How much charge puts NC¹²⁺'s 1sσ level at −50?

An electron in ℝ³ has H = −½Δ − λ(7/r_A + 6/r_B) in atomic units, with A and B fixed 0.1 apart. 1sσ is the lowest level with axial angular momentum 0. We enclose the coupling λ at which its energy is −50.

Bounds are rounded outwards (lower ones down, upper ones up), and the denominator ⟨P·WP⟩ is rounded down. Gaps come from the printed bounds.

Put ξ = (r_A+r_B)/0.1, η = (r_B−r_A)/0.1 and ψ = e^(−0.5ξ)P(ξ,η). Times 2r_Ar_B, the equation becomes LP = λWP, with W = 1.3ξ + 0.1η ≥ 1.2 and
LP = −(ξ²−1)(P_ξξ − P_ξ) − 2ξ(P_ξ − 0.5P) − (1−η²)(P_ηη − 0.25P) + 2ηP_η.
L is symmetric for the weight e^(−ξ), under which ξ and η are independent, with ⟨ξ⟩ = 2, ⟨ξ²⟩ = 5, ⟨ξ³⟩ = 16, ⟨ξ⁴⟩ = 65, ⟨η²⟩ = 1/3, ⟨η⁴⟩ = 1/5, ⟨η⁶⟩ = 1/7 and ⟨η⁸⟩ = 1/9.

λ is the lowest eigenvalue of this problem, and Temple's bound needs a floor ρ under the second. The values of 1/λ are the eigenvalues of the attraction relative to −½Δ + 50. For one charge Z they are (1/10)Z times 1 (once), 1/2, 1/3, …, from hydrogen's levels at m = 0. By Weyl's inequality, the sum's second is at most A's second plus B's first. So 1/λ₂ ≤ (7/10)(1/2) + (3/5)(1), and ρ = 20/19 will do. Adding the two top ones already gives λ ≥ 10/13.

L acts as
L(1) = 0.25 + ξ − 0.25η²,
L(η²) = −2 + 6.25η² + ξη² − 0.25η⁴,
L(ξ) = −1 − 1.75ξ + 2ξ² − 0.25ξη²,
L(η) = 2.25η + ξη − 0.25η³,
so P = 44 + ξ + 2η + 2η² has LP = 6 + 42.25ξ + 4.5η + 2ξ² + 2ξη + 1.5η² + 1.75ξη² − 0.5η³ − 0.5η⁴ and WP = 57.2ξ + 4.4η + 1.3ξ² + 2.7ξη + 0.2η² + 2.6ξη² + 0.2η³.
Then ⟨P·LP⟩/⟨P·WP⟩ ≈ 4824.224/5799.440, the mean, is between 0.83184 and 0.83185, so λ ≤ 0.83185. The residual f = LP − 0.83WP is
6 − 5.226ξ + 0.848η + 0.921ξ² − 0.241ξη + 1.334η² − 0.408ξη² − 0.666η³ − 0.5η⁴.
Averaged over η, f² is about 40.406 − 68.178ξ + 40.472ξ² − 9.8768ξ³ + 0.84824ξ⁴, and its exact coefficients give ⟨f²⟩ ≤ 3.52. The variance is at most ⟨f²/W⟩/⟨P·WP⟩, and W ≥ 1.2 puts that under 3.52/(1.2×5799.440) ≤ 0.000506. Temple's bound, mean − variance/(ρ − mean), is λ ≥ 0.83184 − 0.000506/(20/19 − 0.83185) ≥ 0.8295.

Goerisch's device recovers what W ≥ 1.2 wastes: for any polynomial w, ⟨f²/W⟩ ≤ 2⟨fw⟩ − ⟨Ww²⟩ + ⟨(f−Ww)²⟩/1.2. From 2.94 at w = 0, the best w of degrees (0,1) in ξ and η gives 2.89 (λ ≥ 0.82958), (1,2) gives 1.59 (λ ≥ 0.83059), (1,4) gives 1.58 (λ ≥ 0.83060), (2,6) gives 1.08 (λ ≥ 0.83099) and (4,8) gives 0.851 (λ ≥ 0.83117).

At w = 0, dropping any term but the 44 from 44 + ξ + 2η + 2η² leaves [0.821, 0.833] without 2η², [0.8233, 0.8326] without ξ and [0.8266, 0.8324] without 2η.

Lehmann's method maximizes Temple's bound over all P of given degrees in ξ and η, still with ρ = 20/19. The small w has the same degrees as P, and the large w, which the gap refers to, one more in ξ and two more in η. Each row raises whichever degree turns out to help more.
degrees | λ ≥ (small w) | λ ≥ (large w) | λ ≤ | gap/λ | time
(0,0) | 0.815 | 0.822 | 0.834 | 1.4% | 1 ms
(1,0) | 0.8203 | 0.8258 | 0.8327 | 0.83% | 2 ms
(1,1) | 0.8229 | 0.8269 | 0.8323 | 0.65% | 4 ms
(1,2) | 0.83065 | 0.83104 | 0.83185 | 0.097% | 6 ms
(2,2) | 0.83148 | 0.83158 | 0.83179 | 0.025% | 10 ms
(3,2) | 0.831687 | 0.831716 | 0.831782 | 0.0079% | 20 ms
(4,2) | 0.831743 | 0.831755 | 0.831780 | 0.0030% | 40 ms
(5,2) | 0.831761 | 0.831767 | 0.831780 | 0.0016% | 50 ms

By scaling, charges 7 and 6 at the distance 0.1λ have the energy (−50)/λ². By the virial theorem, distance times energy falls as they part, so NC¹²⁺ at 0.1 has 1sσ below (−50)/0.83178 ≤ −60.11.